Ground-state positivity for the transverse-field Ising model on a graph of five sites and six bonds

Each site has a spin ½ with Pauli matrices X, Y, Z, and a string is a product of these. Without a trial state, bound ⟨O⟩ from below in every ground state, for
  (a) H = −2Z₁Z₂ − 2Z₁Z₃ − 4Z₂Z₃ − Z₂Z₄ − Z₃Z₄ − 4Z₄Z₅ − 2X₁ − X₂ − X₃ − 2X₄ − X₅
    O = Z₂Z₃
  (b) H = −Z₁Z₂ − Z₁Z₃ − 2Z₂Z₃ − 3Z₂Z₄ − 3Z₃Z₄ − 3Z₄Z₅ − 2X₁ − 3X₂ − 3X₃ − 3X₄ − 3X₅
    O = X₃
  (c) H = Z₁Z₂ + Z₁Z₃ − 3Z₂Z₃ − 3Z₂Z₄ − 3Z₃Z₄ + Z₄Z₅ − 4X₁ − 3X₂ − 3X₃ − 4X₄ − X₅
    O = X₂
  (d) H = 3Z₁Z₂ + 4Z₁Z₃ + 4Z₂Z₃ + 4Z₂Z₄ + 4Z₃Z₄ + 3Z₄Z₅ − 2X₁ − 2X₂ − 2X₃ − 5X₄ − 2X₅
    O = −Z₄Z₅

Lower bounds are rounded down. Percentages come from the rounded numbers as printed.

(a) No operator A can lower a ground state's energy E₀, so ⟨A†[H, A]⟩ = ⟨A†(H − E₀)A⟩ ≥ 0. Write Re for the Hermitian part. Squares have nonnegative means in any state. Take
  A₁ = X₂ + iY₂Z₃
    [H, A₁] = −4iZ₁Y₂ − 4Z₁X₂Z₃ − 8iY₂Z₃ − 8X₂ − 2iY₂Z₄ − 2X₂Z₃Z₄ + 2Z₂Z₃ − 2Y₂Y₃
    Re(A₁†[H, A₁]) = −16 + 8Z₁Z₂ − 8Z₁Z₃ + 16Z₂Z₃ + 4Z₂Z₄ − 4Z₃Z₄ + 2X₂ + 2X₃
  A₂ = X₃ + iZ₂Y₃
    [H, A₂] = −4Z₁Z₂X₃ − 4iZ₁Y₃ − 8iZ₂Y₃ − 8X₃ − 2Z₂X₃Z₄ − 2iY₃Z₄ − 2Y₂Y₃ + 2Z₂Z₃
    Re(A₂†[H, A₂]) = −16 − 8Z₁Z₂ + 8Z₁Z₃ + 16Z₂Z₃ − 4Z₂Z₄ + 4Z₃Z₄ + 2X₂ + 2X₃
  A₃ = 8 − 7Z₂Z₃ − 2X₂ − 2X₃
    A₃² = 121 − 112Z₂Z₃ − 32X₂ − 32X₃ + 8X₂X₃
Let W = 8Re(A₁†[H, A₁]) + 8Re(A₂†[H, A₂]) + A₃², and compare it with O term by term:
operator | coefficient in W | in 144·O
Z₂Z₃ | 8·16 + 8·16 − 112 = 144 | 144
Z₁Z₂ | 8·8 + 8·(−8) = 0 | 0
Z₁Z₃ | 8·(−8) + 8·8 = 0 | 0
Z₂Z₄ | 8·4 + 8·(−4) = 0 | 0
Z₃Z₄ | 8·(−4) + 8·4 = 0 | 0
X₂ | 8·2 + 8·2 − 32 = 0 | 0
X₃ | 8·2 + 8·2 − 32 = 0 | 0
X₂X₃ | 8 | 0
1 | 8·(−16) + 8·(−16) + 121 = −135 | 0
So 144·O = W + 135 − 8X₂X₃. As ⟨W⟩ ≥ 0 and no string's mean exceeds 1 in size, ⟨O⟩ ≥ (135 − 8)/144 = 127/144 ≥ 0.8819.

Numerically (uncertified) the mean is 0.972, of which the bound proves 91%.

(b) Take
  A₁ = Y₃ + 2iZ₃
    [H, A₁] = 2iZ₁X₃ + 4iZ₂X₃ + 6iX₃Z₄ − 6iZ₃ − 12Y₃
    Re(A₁†[H, A₁]) = −24 + 2Z₁Z₃ + 4Z₂Z₃ + 6Z₃Z₄ + 30X₃
Let W = Re(A₁†[H, A₁]):
operator | in W | in 30·O
X₃ | 30 | 30
Z₁Z₃ | 2 | 0
Z₂Z₃ | 4 | 0
Z₃Z₄ | 6 | 0
1 | −24 | 0
So 30·O = W + 24 − 2Z₁Z₃ − 4Z₂Z₃ − 6Z₃Z₄. Thus ⟨O⟩ ≥ (24 − 2 − 4 − 6)/30 = 2/5 = 0.4.

Numerically the mean is 0.641, of which the bound proves 62%.

(c) Take
  A₁ = Y₂ + 3iZ₂
    [H, A₁] = −2iZ₁X₂ + 6iX₂Z₃ + 6iX₂Z₄ − 6iZ₂ − 18Y₂
    Re(A₁†[H, A₁]) = −36 − 2Z₁Z₂ + 6Z₂Z₃ + 6Z₂Z₄ + 60X₂
Let W = Re(A₁†[H, A₁]):
operator | in W | in 60·O
X₂ | 60 | 60
Z₁Z₂ | −2 | 0
Z₂Z₃ | 6 | 0
Z₂Z₄ | 6 | 0
1 | −36 | 0
So 60·O = W + 36 + 2Z₁Z₂ − 6Z₂Z₃ − 6Z₂Z₄. Thus ⟨O⟩ ≥ (36 − 2 − 6 − 6)/60 = 11/30 ≥ 0.3666.

Numerically the mean is 0.655, of which the bound proves 56%.

(d) A commutator with H has mean 0 in any eigenstate. Take
  A₁ = 3Y₅ + iZ₄X₅ + 3iZ₅
    [H, A₁] = −18iZ₄X₅ − 18Y₅ − 10Y₄X₅ − 12iZ₅
    Re(A₁†[H, A₁]) = −108 − 72Z₄Z₅ + 10X₄ + 90X₅ − 30Y₄Y₅
  A₂ = 5 − X₄ − 5X₅ + 3iY₄Z₅
    A₂†A₂ = 60 − 10X₄ − 50X₅ + 10X₄X₅ + 6Z₄Z₅ − 30Y₄Y₅
  i[H, Z₄Y₅]/2 = 3X₅ − 5Y₄Y₅ + 2Z₄Z₅, whose mean is 0
Let W = Re(A₁†[H, A₁]) + A₂†A₂ − 12(i[H, Z₄Y₅]/2):
operator | in W | in 90·O
Z₄Z₅ | −72 + 6 − 12·2 = −90 | −90
X₄ | 10 − 10 = 0 | 0
X₅ | 90 − 50 − 12·3 = 4 | 0
Y₄Y₅ | −30 − 30 − 12·(−5) = 0 | 0
X₄X₅ | 10 | 0
1 | −108 + 60 = −48 | 0
So 90·O = W + 48 − 4X₅ − 10X₄X₅. Thus ⟨O⟩ ≥ (48 − 4 − 10)/90 = 17/45 ≥ 0.3777.

Numerically the mean is 0.577, of which the bound proves 65%.